Bounds on the spin states of a ligand-centred triangle of ions of spin 3/2, 1/2 and 1/2, with an extra electron

The cluster has seven orbitals and 10 electrons, with model parameters in eV:
- ion A: orbitals d₁, d₂ and d₃ at ε = −4.6; U = 4, J = 0.6
- ions B and C: orbital d₁ at ε = 1; U = 4
- ligand L: orbitals x and y at ε = 0; no interaction
Each atom has Σ εᵢnᵢ + U Σ nᵢ↑nᵢ↓, plus Kanamori's (U − 5J/2)nᵢnⱼ − 2J Sᵢ·Sⱼ + J(c†ᵢ↑c†ᵢ↓cⱼ↓cⱼ↑ + h.c.) for each pair of its orbitals. The hopping −t Σσ (c†ᵢσ cⱼσ + h.c.) has t = 0.8 for A(d₁)–L(x); t = −0.4 for B(d₁)–L(x) and C(d₁)–L(x); t = 0.69 for B(d₁)–L(y); t = −0.69 for C(d₁)–L(y).

E(S) is this finite model's lowest energy with total spin S, measured from −0.2 eV, the rounded minimum without hopping. Which spin is lowest, and how much of the Hilbert space does a proof need?

Bounds are rounded outwards (lower ones down, upper ones up, after a tiny safety margin that can shift even round values). Differences and percentages come from the printed numbers.

Write n(s) for an atom with n electrons and spin s. The atomic multiplets used below are
- A: 3(3/2) at −7.2; 3(1/2) at −5.4 and −4.2; 4(1) at −2.2; 4(0) at −1; 5(1/2) at 5
- B and C: 0(0) at 0; 1(1/2) at 1; 2(0) at 6
- L: 0 for any filling

Sort the states of spin S into classes by the multiplet on each atom, merging classes that differ by a symmetry of the bond pattern. If a state's parts have lengths xₖ, then ⟨H⟩ ≥ Σ fₖxₖ² − 2Σ τₖₗxₖxₗ, where fₖ is class k's atomic energy and τₖₗ, for l < k, is the norm of the hopping between two classes. So this comparison matrix's lowest eigenvalue bounds E(S) from below. H also conserves the parity of the electron count in each of {A(d₁), B(d₁), C(d₁), L(x), L(y)}, A(d₂) and A(d₃), so each parity sector can have its own matrix, and E(S) is at least the least of their bounds. Numerically a lowest state lies in (odd, even, odd) for S = 0 and 1 and (even, odd, odd) for S = 2. There the matrix has 18 classes for S = 0, 19 classes for S = 1 and five classes for S = 2, of which the table lists the main ones.

class | A B C L | f | τ to earlier rows, S = 0 | τ to earlier rows, S = 1 | τ to earlier rows, S = 2 | x² at the bound, S = 2 | true weight
1 | 3(3/2) 2(0) 1(1/2) 4(0) | 0 | no such state | no such state | – | 0.543 | 0.622
2 | 4(1) 1(1/2) 1(1/2) 4(0) | 0 | – | – | – | 0.378 | 0.311
3 | 4(0) 1(1/2) 1(1/2) 4(0) | 1.2 | – | – | no such state | – | –
4 | 3(1/2) 2(0) 1(1/2) 4(0) | 1.8 | – | – | no such state | – | –
5 | 3(1/2) 2(0) 1(1/2) 4(0) | 3 | – | – | no such state | – | –
6 | 4(1) 2(0) 0(0) 4(0) | 4 | no such state | – | no such state | – | –
7 | 3(3/2) 2(0) 2(0) 3(1/2) | 5 | no such state | no such state | 0.976 to 1 | 0.019 | 0.022
8 | 4(1) 2(0) 1(1/2) 3(1/2) | 5 | 1.13 to 2, 0.693 to 4, 0.693 to 5 | 1.13 to 2, 0.693 to 4, 0.693 to 5, 1.13 to 6 | 0.800 to 1, 1.13 to 2 | 0.059 | 0.044
9 | 4(0) 2(0) 1(1/2) 3(1/2) | 6.2 | 1.13 to 3, 0.400 to 4, 0.400 to 5 | 1.13 to 3, 0.400 to 4, 0.400 to 5 | no such state | – | –
10 | 5(1/2) 1(1/2) 1(1/2) 3(1/2) | 7.2 | 0.800 to 2, 0.800 to 3 | 0.800 to 2, 0.800 to 3 | no such state | – | –
11 | 4(1) 2(0) 2(0) 2(0) | 10 | no such state | 1.38 to 8 | no such state | – | –
12 | 4(1) 2(0) 2(0) 2(1) | 10 | 1.13 to 8 | 1.13 to 8 | 0.800 to 7, 1.13 to 8 | 0.001 | 0.001
13 | 5(1/2) 2(0) 1(1/2) 2(0) | 12.2 | 0.980 to 8, 0.566 to 9, 1.31 to 10 | 0.980 to 8, 0.566 to 9, 1.31 to 10 | no such state | – | –
14 | 5(1/2) 2(0) 1(1/2) 2(1) | 12.2 | 0.400 to 8, 0.693 to 9, 0.891 to 10 | 0.800 to 8, 0.693 to 9, 0.976 to 10 | no such state | – | –

With their entries unrounded, the whole matrices' lowest eigenvalues are at least −0.376, −0.410 and −0.447. Next, keep all states below a cut in f. Alone they give an upper bound. Keeping their coupling to the rest, whose own block is replaced by floors from its comparison matrix, gives a lower bound. For S = 2 the cuts keep 5, 5, 19, 25 and 34 of 35 states. The last row is a verified diagonalization, and the others took 0.7 s in all.

method | E(0) | E(1) | E(2)
classes by charge alone | ≥ −0.483 | ≥ −0.695 | ≥ −0.489
classes by multiplet | ≥ −0.393 | ≥ −0.597 | ≥ −0.489
classes by multiplet and parity | ≥ −0.376 | ≥ −0.512 | ≥ −0.447
cut at 1 eV | [−0.376, 0.001] | [−0.512, 0.001] | [−0.381, 0.001]
cut at 3 eV | [−0.376, 0.001] | [−0.512, 0.001] | [−0.381, 0.001]
cut at 6 eV | [−0.376, −0.247] | [−0.382, −0.327] | [−0.369, −0.356]
cut at 10 eV | [−0.344, −0.329] | [−0.343, −0.328] | [−0.369, −0.356]
cut at 16 eV | [−0.343, −0.341] | [−0.343, −0.342] | [−0.369, −0.368]
all states | [−0.3421, −0.3420] | [−0.3425, −0.3424] | [−0.3689, −0.3688]

For S = 2 the multiplet bound in the sector shown misses the last row's upper end by 0.0782 eV, or 21% of |E(2)|, which measures the gain from hopping. Making the true state's couplings between classes all negative changes nothing, so the slack comes from its parts not attaining the norms and floors. The ground state is a quintet, and the triplet is 26.3 to 26.5 meV higher. Given its upper bound, the rows down to the cut at 10 eV already exclude the other spins shown. Comparing the bounds by multiplet and parity with each other would wrongly favour S = 1. Successive intervals from S = 0 are in the ratio 1 : 66.00, where a Heisenberg coupling gives 1 : 2 and pure double exchange gives equal ones.

With every hopping scaled, the bound by multiplet and parity and a numerical eigenvector give these brackets.

factor | E(0) | E(1) | E(2) | width/|E(2)|
0.25 | [−0.02158, −0.02145] | [−0.0296, −0.0216] | [−0.0293, −0.0238] | 23%
0.5 | [−0.0878, −0.0857] | [−0.121, −0.086] | [−0.116, −0.094] | 23%
1.5 | [−0.935, −0.768] | [−1.225, −0.767] | [−0.951, −0.796] | 19%
2 | [−1.833, −1.367] | [−2.239, −1.352] | [−1.585, −1.348] | 18%